The Ising ferromagnet in a field on a three-dimensional net with coordination 4 and 6, from its Lee–Yang zeros

The infinite net has sites A, B, C and D in each cell (r₁,r₂,r₃). The bonds are A–B, A–B(1,0,0), A–C, A–C(0,0,−1), B–C(0,1,0), B–C(0,1,−1), B–D, B–D(0,0,−1), C–D, C–D(1,0,0) and their translates, where a bare letter means cell 0. Relative to all spins up, each bond of unlike spins has weight u = e^(−2βJ) = 2/3, and each down spin z = e^(−2βh) = 1/2. Bound p = lim (ln Z)/N per site.

Bounds, including that on the zeros' angle, are rounded outwards (lower ones down, upper ones up). Gaps come from the printed numbers.

By Lee and Yang all zeros lie at z = e^(iθ), so p is the mean of g(x) = ½ ln(1/4 + (1/2)x) over x = 2 − 2cos θ in [0, 4], and g's derivatives alternate in sign. The cluster expansion p = Σ bₖzᵏ gives cₖ = ⟨cos kθ⟩ = −k bₖ, and then ⟨x⟩ = 2 − 2c₁, ⟨x²⟩ = 6 − 8c₁ + 2c₂, and so on.

A cell has two sites of coordination 4 and two sites of coordination 6, ten bonds, no triangles and six four-rings. Expanding the density of down spins on Weitz's tree of self-avoiding walks gives, per cell of four sites:
4b₁ = 2u⁴ + 2u⁶, so c₁ = −104/729
4b₂ = 7u⁸ − 6u¹⁰ − 3u¹², so c₂ ≈ −0.07298
4b₃ = 12u¹⁰ − (10/3)u¹² − 42u¹⁴ + 28u¹⁶ + (20/3)u¹⁸, so c₃ ≈ −0.06426
4b₄ = 12u¹² + 66u¹⁴ − (553/2)u¹⁶ + 174u¹⁸ + 169u²⁰ − 128u²² − (35/2)u²⁴, so c₄ ≈ −0.04803
4b₅ = 18u¹⁴ + 216u¹⁶ − 688u¹⁸ − (2388/5)u²⁰ + 2852u²² − 2076u²⁴ − 464u²⁶ + 570u²⁸ + (252/5)u³⁰, so c₅ ≈ −0.04240
4b₆ = 32u¹⁶ + 488u¹⁸ − 616u²⁰ − 6998u²² + (53611/3)u²⁴ − 6056u²⁶ − 18899u²⁸ + 16750u³⁰ + 72u³² − 2490u³⁴ − 154u³⁶, so c₆ ≈ −0.03469
The next cₖ are about −0.0302, −0.0253, −0.0216.

For k = 0, 1, …, the moments mₖ = ⟨xᵏ⟩ begin 1, 1666/729, 1239202/177147, then about 23.5326, 82.8233, 299.310. The means of (4 − x)xᵏ begin 1250/729, 380150/177147, then about 4.44872, 11.3071, 31.9830. These means, and the rules and series below, use the unrounded cₖ.

A Gauss, Radau or Lobatto rule replaces the spectrum by a few weighted nodes with the same moments up to order K, fixing none, one or both ends of x's range as nodes. The others are the roots of a polynomial that is orthogonal under the weight which vanishes at those ends. The rule integrates a Hermite interpolant of g, whose remainder has one sign, so rules with a node at 0 give lower bounds and the others upper bounds.
K = 1: Lobatto gives (625/1458) g(0) + (833/1458) g(4) ≈ −0.2971 + 0.2317, so p ≥ −0.066.
   Gauss gives g(1666/729), so p ≤ 0.166.
K = 2: Radau gives 0.2534 g(0) + 0.7466 g(3.061) ≈ −0.176 + 0.215, so p ≥ 0.039.
   Radau gives 0.6239 g(1.252) + 0.37614 g(4) ≈ −0.041 + 0.153, so p ≤ 0.112.
K = 3: Lobatto gives 0.1699 g(0) + 0.5372 g(2.073) + 0.2929 g(4) ≈ −0.1178 + 0.0677 + 0.1188, so p ≥ 0.068.
   Gauss, from the roots of x² − 4.2570x + 2.7332, gives 0.4415 g(0.7879) + 0.5585 g(3.469) ≈ −0.0972 + 0.1914, so p ≤ 0.095.
K = 4: Radau, from the roots of x² − 5.090x + 5.282, gives 0.1223 g(0) + 0.4152 g(1.452) + 0.4625 g(3.638) ≈ −0.0848 − 0.0050 + 0.1681, so p ≥ 0.0783.
   Radau, from the roots of x² − 3.2555x + 1.4798, gives 0.3346 g(0.5462) + 0.4332 g(2.709) + 0.23224 g(4) ≈ −0.1084 + 0.1024 + 0.0942, so p ≤ 0.0882.

Gaps are relative to the last row's midpoint, p ≈ 0.0843.
K | p ≥ | p ≤ | gap/p
5 | 0.0818 | 0.0859 | 4.9%
6 | 0.0832 | 0.0850 | 2.1%
7 | 0.08385 | 0.08458 | 0.87%
8 | 0.08410 | 0.08442 | 0.38%
9 | 0.08420 | 0.08435 | 0.18%
These rules and 9 exact moments took 4 s. Up to K = 1 the lower rules don't beat the trivial p ≥ 0. The cluster expansion begins with about 0.07133 + 0.009122 + 0.002677 + 0.0007504 ≈ 0.08388. Over a range of z, until the bounds grow wide, K = 8 gives:
z | p ≥ | p ≤
1/10 | 0.014653 | 0.014654
1/4 | 0.038337 | 0.038338
1/2 | 0.08410 | 0.08442
3/4 | 0.1381 | 0.1476

The magnetization is M = ⟨(3/4)/(1/4 + (1/2)x)⟩. That function's derivatives have the opposite signs, so the K = 9 rules swap sides and give 0.7932 ≤ M ≤ 0.7959. The lowest node of the upper rule for p, x = 0.182, proves that zeros come within 0.430 radians of z = 1.